Three to six bosons of nucleon mass with a two-Yukawa force: energy bounds

N bosons of nucleon mass move in the three-dimensional continuum at zero total momentum, with H = Σpᵢ²/2m + Σv(rᵢⱼ) and
v(r) = 1000 exp(−3r)/r − 512 exp(−1.6r)/r.
Energies are in MeV and lengths in fm, with ħ²/m = 41.47. N = 3 and 4 model the triton and ⁴He, whose spin and isospin allow a symmetric function of space; N = 5 and 6 are not nuclei. Bound the ground-state energy E for N = 3 to 6, and decide which clusters are stable.

Bounds and ranges are rounded outwards (lower ends down, upper ends up), with pair levels rounded down, and ⟨h⟩ and its terms up. Percentages come from the printed numbers, and those after ≤ are rounded up.

Pair bounds. E is at least the number of pairs times the lowest level of h = −a∇² + v. Dropping each pair's overall motion gives a = 41.47/(N − 1); the Hall–Post identity Σ(pᵢ − pⱼ)² = NΣpᵢ² − (Σpᵢ)² drops nothing and gives a = 82.94/N. From above, exp(−Σrᵢⱼ²/2Ns) gives each pair ⟨h⟩ = 3a/4s + ⟨v⟩. Percentages are gaps to the best upper bound, relative to its size.

N = 3. With a = 20.735, E ≥ 3 × (−7.74) = −23.22 (156%); with a ≈ 27.65, E ≥ 3 × (−3.87) = −11.61 (28%, 0.02 s). At s = 2.41, E ≤ 3 × (8.604 − 9.381) = −2.331; a function of Σrᵢⱼ² reaches −4.279.

N = 4. With a ≈ 13.82, E ≥ 6 × (−14.05) = −84.30 (130%); with a = 20.735, E ≥ 6 × (−7.74) = −46.44 (27%, 0.02 s). At s = 1.68, E ≤ 6 × (9.257 − 12.654) = −20.382; a function of Σrᵢⱼ² reaches −21.724.

N = 5. With a ≈ 10.37, E ≥ 10 × (−18.71) = −187.10 (117%); with a = 16.588, E ≥ 10 × (−11.14) = −111.40 (29%, 0.02 s). At s = 1.41, E ≤ 10 × (8.824 − 14.247) = −54.230; a function of Σrᵢⱼ² reaches −55.242.

N = 6. With a = 8.294, E ≥ 15 × (−22.3) = −334.5 (111%); with a ≈ 13.82, E ≥ 15 × (−14.1) = −211.5 (33%, 0.02 s). At s = 1.27, E ≤ 15 × (8.164 − 15.138) = −104.610; a function of Σrᵢⱼ² reaches −105.620.

Upper bounds from sums of K Gaussians exp(−Σcᵢⱼrᵢⱼ²), symmetrized as needed:
system | K | E ≤ | gap to the best lower bound | time
N = 3 | 1 | −2.333 | 102% | 0.01 s
N = 3 | 4 | −8.734 | 32% | 0.1 s
N = 3 | 12 | −9.074 | 28% | 0.6 s
N = 3 | 32 | −9.080 | 28% | 4.2 s
N = 4 | 1 | −20.38 | 71% | 0.02 s
N = 4 | 4 | −35.98 | 29% | 0.6 s
N = 4 | 10 | −36.54 | 27% | 2.8 s
N = 4 | 24 | −36.61 | 27% | 17 s
N = 5 | 1 | −54.24 | 66% | 0.06 s
N = 5 | 2 | −82.92 | 33% | 1.4 s
N = 5 | 6 | −85.84 | 30% | 12 s
N = 5 | 14 | −86.27 | 29% | 49 s
N = 6 | 1 | −104.6 | 67% | 0.5 s
N = 6 | 2 | −152.6 | 37% | 17 s
N = 6 | 4 | −156.0 | 35% | 61 s
N = 6 | 7 | −158.7 | 33% | 173 s
Temple's inequality is not used, as it needs ⟨H²⟩, which for this potential and these states was not available in closed form.

Uncertified moments, in h's lowest level / in the last trial state:
N | ⟨T⟩ | rms r | R: probability of r < R
3 | 35.86 / 34.20 | 2.779 / 2.679 | 0.98: 0.100 / 0.089; 2: 0.487 / 0.462; 5.2: 0.951 / 0.966
4 | 87.93 / 79.58 | 2.043 / 2.053 | 0.85: 0.098 / 0.086; 1.6: 0.489 / 0.434; 3.6: 0.950 / 0.960
5 | 157.4 / 134.5 | 1.742 / 1.825 | 0.79: 0.097 / 0.085; 1.4: 0.475 / 0.396; 3: 0.952 / 0.949
6 | 242.2 / 195.4 | 1.574 / 1.708 | 0.76: 0.099 / 0.086; 1.3: 0.476 / 0.376; 2.6: 0.948 / 0.926
Dividing ⟨h⟩'s excess by h's even-parity gap bounds the chance that a pair is outside that level: (−3.026 + 3.87)/3.87 ≤ 22% for N = 3, (−6.101 + 7.74)/7.74 ≤ 22% for N = 4, (−8.627 + 11.14)/11.14 ≤ 23% for N = 5 and (−10.58 + 14.1)/14.1 ≤ 25% for N = 6.

Results. Two particles have energy in [−0.35862, −0.35861] MeV. For N = 3, −11.61 ≤ E ≤ −9.080: it is 8.7 to 11.3 MeV below its lowest break-up threshold. For N = 4, −46.44 ≤ E ≤ −36.61: it is 25 to 38 MeV below its lowest break-up threshold. For N = 5, −111.40 ≤ E ≤ −86.27: it is 39 to 75 MeV below its lowest break-up threshold. For N = 6, −211.5 ≤ E ≤ −158.7: it is 47 to 126 MeV below its lowest break-up threshold.